Exactly solvable pieces for the spin-1/2 Heisenberg model on the bilayer trellis lattice, J = (1, 1, 1/4, 1/4)

Spins 1/2 sit on the infinite bilayer trellis lattice. Its 2D cell has four sites (A1 to A4), and A1(1,0) is A1 shifted by (1,0) cells. Each cell's twelve bonds form four symmetry classes:
class 1, J₁ = 1: A1–A1(1,0), A2–A2(1,0), A3–A3(1,0), A4–A4(1,0) (in a layer, making chains)
class 2, J₂ = 1: A1–A2, A1–A2(1,0), A3–A4, A3–A4(−1,0) (in a layer, making chains)
class 3, J₃ = 1/4: A1–A2(0,1), A3–A4(0,−1) (in a layer, making dimers)
class 4, J₄ = 1/4: A1–A4, A2–A3 (rungs, making dimers)
H = Σ J Sᵢ·Sⱼ counts each bond once, with ħ = 1. Bound the ground-state energy per site, e.

Decimal bounds are rounded outwards (lower ones down, upper ones up). Gaps and percentages come from the printed numbers.

Let cₖ be the mean of ⟨S·S⟩ over class k. The classes have 1, 1, 1/2 and 1/2 bonds per site, so e = c₁ + c₂ + (1/8)c₃ + (1/8)c₄. An operator inequality on a small piece, averaged over its symmetry copies, constrains c₁, c₂, c₃ and c₄ in any state. Minimizing e under such constraints gives a lower bound. A piece's sites are numbered as listed, and a sum of spins shares its letter with its quantum number.

Single bonds allow −3/4 ≤ c₁, c₂, c₃, c₄ ≤ 1/4, so e ≥ −27/16, with the optimum c = (−3/4, −3/4, −3/4, −3/4).

Stars.
(a) On the four-arm star {A1, A2, A1(1,0), A1(−1,0), A2(1,0)}, K = S₂+S₃+S₄+S₅ and T = S₁+K give S₁·K = (1/2)T(T+1) − (1/2)K(K+1) − 3/8, with minimum −3/2 at (K, T) = (2, 3/2) (next −1 at (1, 1/2), then 0 at (0, 1/2)). Its bonds 1–3, 1–4 (class 1) and 1–2, 1–5 (class 2) give 2c₁ + 2c₂ ≥ −3/2, which the last optimum's −3 violates.
(b) On the five-arm star {A1, A2, A4, A1(1,0), A1(−1,0), A2(1,0)}, K = S₂+…+S₆ and T = S₁+K give S₁·K = (1/2)T(T+1) − (1/2)K(K+1) − 3/8, with minimum −7/4 at (K, T) = (5/2, 2) (next −5/4 at (3/2, 1), then −3/4 at (1/2, 0)). Its bonds 1–4, 1–5 (class 1), 1–2, 1–6 (class 2) and 1–3 (class 4) give 2c₁ + 2c₂ + c₄ ≥ −7/4, which the last optimum's −15/4 violates.
(c) The five-arm star {A1, A2, A1(1,0), A1(−1,0), A2(1,0), A2(0,1)} has the levels of (b). Its bonds 1–3, 1–4 (class 1), 1–2, 1–5 (class 2) and 1–6 (class 3) give 2c₁ + 2c₂ + c₃ ≥ −7/4, which the last optimum's −15/4 violates.
By (a), (b) and (c), e = (1/4)(2c₁ + 2c₂) + (1/8)(2c₁ + 2c₂ + c₄) + (1/8)(2c₁ + 2c₂ + c₃) ≥ −3/8 − 7/32 − 7/32 = −13/16, now at c = (−1/4, −1/2, −1/4, −1/4).

Simplices.
(d) On the triangle {A1, A2, A2(1,0)}, T = S₁+S₂+S₃ gives S₁·S₂ + S₁·S₃ + S₂·S₃ = (1/2)T(T+1) − 9/8, with minimum −3/4 at T = 1/2 (next 3/4 at 3/2). Its bonds 2–3 (class 1) and 1–2, 1–3 (class 2) give c₁ + 2c₂ ≥ −3/4, which the last optimum's −5/4 violates.
The new optimum also rests on pieces of an earlier kind.
(e) On the three-arm star {A1, A4, A1(1,0), A1(−1,0)}, K = S₂+S₃+S₄ and T = S₁+K give S₁·K = (1/2)T(T+1) − (1/2)K(K+1) − 3/8, with minimum −5/4 at (K, T) = (3/2, 1) (next −3/4 at (1/2, 0), then 1/4 at (1/2, 1)). Its bonds 1–3, 1–4 (class 1) and 1–2 (class 4) give 2c₁ + c₄ ≥ −5/4, which the last optimum's −3/4 satisfies.
(f) The three-arm star {A1, A1(1,0), A1(−1,0), A2(0,1)} has the levels of (e). Its bonds 1–2, 1–3 (class 1) and 1–4 (class 3) give 2c₁ + c₃ ≥ −5/4, which the last optimum's −3/4 satisfies.
By (e), (f) and (d), e = (1/8)(2c₁ + c₄) + (1/8)(2c₁ + c₃) + (1/2)(c₁ + 2c₂) ≥ −5/32 − 5/32 − 3/8 = −11/16, now at c = (−1/2, −1/8, −1/4, −1/4).

Complete multipartite pieces gain nothing, as c = (−1/2, −1/8, −1/4, −1/4) still satisfies all 5 inequalities kept for these pieces, which aren't listed here.

Pieces with weighted inner bonds.
(g) On the 5-site piece {A1, A1(1,0), A1(−1,0), A2, A2(1,0)}, K = S₄+S₅, L = S₂+S₃+K and T = S₁+L give 2S₁·L + S₄·S₅ = T(T+1) − L(L+1) + (1/2)K(K+1) − 3/2, with minimum −11/4 at (K, L, T) = (0, 1, 1/2) and (1, 2, 3/2) (next −7/4 at (1, 1, 1/2)). Its bonds 1–2, 1–3, 4–5 (class 1) and 1–4, 1–5 (class 2), counted with their weights, give 5c₁ + 4c₂ ≥ −11/4, which the last optimum's −3 violates.
(h) On the bow tie {A1, A2, A1(−1,0), A1(1,0), A2(1,0)}, K = S₂+S₃, L = S₄+S₅, M = K+L and T = S₁+M give 2S₁·M + S₄·S₅ + S₂·S₃ = T(T+1) − M(M+1) + (1/2)L(L+1) + (1/2)K(K+1) − 9/4, with minimum −5/2 at (K, L, M, T) = (0, 1, 1, 1/2) and (1, 1, 2, 3/2) (next −3/2 at (0, 0, 0, 1/2) and (1, 1, 1, 1/2)), up to swapping like groups of sites. Its bonds 1–3, 1–4 (class 1) and 1–2, 1–5, 2–3, 4–5 (class 2), counted with their weights, give 4c₁ + 6c₂ ≥ −5/2, which the last optimum's −11/4 violates.
(i) On the 6-site piece {A1, A4, A1(1,0), A1(−1,0), A2, A2(1,0)}, K = S₅+S₆, L = S₂+S₃+S₄+K and T = S₁+L give 2S₁·L + S₅·S₆ = T(T+1) − L(L+1) + (1/2)K(K+1) − 3/2, with minimum −13/4 at (K, L, T) = (0, 3/2, 1) and (1, 5/2, 2) (next −9/4 at (0, 1/2, 0) and (1, 3/2, 1)). Its bonds 1–3, 1–4, 5–6 (class 1), 1–5, 1–6 (class 2) and 1–2 (class 4), counted with their weights, give 5c₁ + 4c₂ + 2c₄ ≥ −13/4, which the last optimum's −7/2 violates.
(j) The 6-site piece {A1, A1(1,0), A1(−1,0), A2(0,1), A2, A2(1,0)} has the levels of (i). Its bonds 1–2, 1–3, 5–6 (class 1), 1–5, 1–6 (class 2) and 1–4 (class 3), counted with their weights, give 5c₁ + 4c₂ + 2c₃ ≥ −13/4, which the last optimum's −7/2 violates.
By (g), (h), (i) and (j), e = (1/56)(5c₁ + 4c₂) + (1/14)(4c₁ + 6c₂) + (1/16)(5c₁ + 4c₂ + 2c₄) + (1/16)(5c₁ + 4c₂ + 2c₃) ≥ −11/224 − 5/28 − 13/64 − 13/64 = −71/112, now at c = (−13/28, −3/28, −1/4, −1/4).

Trial states give upper bounds.
Point the spins in a plane, with A1 at 0°, A2 at 105°, A3 at 285°, A4 at 180°, and turn them by 150° and 75° per cell along the two axes. Then c₁ = (1/4)cos 150°, c₂ = (1/4)cos 105°, c₃ = (1/4)cos 180° and c₄ = (1/4)cos 180°, so e ≤ −0.3437.
Put A2 and A4 down and A1 and A3 up, reversing with each step along the first axis. Then 4 of 4, 2 of 4, 2 of 2 and 2 of 2 bonds are antiparallel, so c = (−1/4, 0, −1/4, −1/4) and e ≤ −5/16 = −0.3125.
On each antiparallel bond of class 1 or 2, with i up and j down, now apply exp(−2iθ SˣᵢSʸⱼ), and write s = sin θ, u = cos θ. These gates commute, and a partner of spin S shortens a site's mean spin by u^(2S). Summing 2S over a site's partners gives m = 3. With g = uᵐ⁻¹, a gated bond's ⟨S·S⟩ is multiplied by gᵢgⱼ + s(gᵢ + gⱼ), and any other's by u^(2S) for each partner that its ends don't share:
  c₁ = −(1/4)u⁴ − (1/2)su²
  c₂ = (1/8)u² − (1/8)u⁴ − (1/4)su²
  c₃ = −(1/4)u⁶
  c₄ = −(1/4)u⁶
At s = 0.35, c ≈ (−0.3461, −0.0633, −0.1689, −0.1689) and e ≤ −0.4516.
Or isolate the braced squares {A1, A2(1,0), A2, A1(1,0)} and {A3, A4, A3(1,0), A4(−1,0)}, repeated by (2,0) and (1,−1). Rotation-averaged ground states make all other bonds vanish. On {A1, A2(1,0), A2, A1(1,0)}, K = S₃+S₄ and T = S₁+S₂+K give S₁·S₂ + S₁·K + S₂·K = (1/2)T(T+1) − (1/2)K(K+1) − 3/4, with minimum −7/4 at (K, T) = (1, 0). So e ≤ (−2 × 7/4)/8 = −7/16 = −0.4375.

Each row keeps the pieces above it, except in the last column. Gaps run from the exact fractions above to the −0.4516 of the gated state, relative to its magnitude.
pieces added | inequalities kept for these pieces (the strongest for each left side) | e ≥ | gap | e ≥ from these and single bonds
single bonds | 8 | −1.6875 | 274% | −1.6875
stars | 28 | −0.8125 | 80% | −0.8125
simplices | 1 | −0.6875 | 52% | −0.9375
complete multipartite pieces | 5 | −0.6875 | 52% | −1.1250
pieces with weighted inner bonds | 54 | −0.6340 | 40% | −0.6340
The last column also rests on:
  2c₁ + 2c₂ ≥ −2, from equal weights on the square {A1, A2, A1(−1,0), A2(1,0)} (opposite corners first)
  2c₃ + 2c₄ ≥ −2, from equal weights on the square {A1, A3(0,1), A4, A2(0,1)} (opposite corners first)
  for simplices, e = (1/2)c₁ + (1/8)c₃ + (1/8)c₄ + (1/2)(c₁ + 2c₂) ≥ −3/8 − 3/32 − 3/32 − 3/8 = −15/16
  for complete multipartite pieces, e = (1/2)(2c₁ + 2c₂) + (1/16)(2c₃ + 2c₄) ≥ −1 − 1/8 = −9/8
Of the inequalities kept in all rows together, 76 aren't printed above, as no bound in the table needs them.

So −0.6340 ≤ e ≤ −0.4516. The gated state leaves slack 0.7663 in (g), 0.7358 in (h), 0.9285 in (i) and 0.9285 in (j). Multiplied by 1/56, 1/14, 1/16 and 1/16, that is 8%, 29%, 32% and 32% of the gap of 0.1824 (101% in all, owing to rounding). With e ≤ −0.4516, single bonds and the lettered inequalities force −0.732 ≤ c₁ ≤ 0.222; −0.486 ≤ c₂ ≤ 0.227.

Varying J₃ alone also uses:
  2c₁ + c₃ + c₄ ≥ −3/2, from equal weights on the four-arm star {A1, A4, A1(1,0), A1(−1,0), A2(0,1)}
  4c₁ + 6c₂ + 2c₃ ≥ −3, from weights 2 (1–2, 1–3, 1–4, 1–5, 1–6) and 1 (3–4, 5–6) on the 6-site piece {A1, A2(0,1), A2, A1(−1,0), A1(1,0), A2(1,0)}
  5c₁ + 4c₂ + 2c₃ + 2c₄ ≥ −15/4, from weights 2 (1–2, 1–3, 1–4, 1–5, 1–6, 1–7) and 1 (6–7) on the 7-site piece {A1, A4, A1(1,0), A1(−1,0), A2(0,1), A2, A2(1,0)}
The bound is then a broken line:
J₃ | optimal c | e ≥
0 to 6/7 | (−13/28, −3/28, −1/4, −1/4) | −135/224 − (1/8)J₃
6/7 to 1 | (−5/12, −1/12, −5/12, −1/4) | −17/32 − (5/24)J₃
1 to 2 | (−1/4, −1/12, −3/4, −1/4) | −35/96 − (3/8)J₃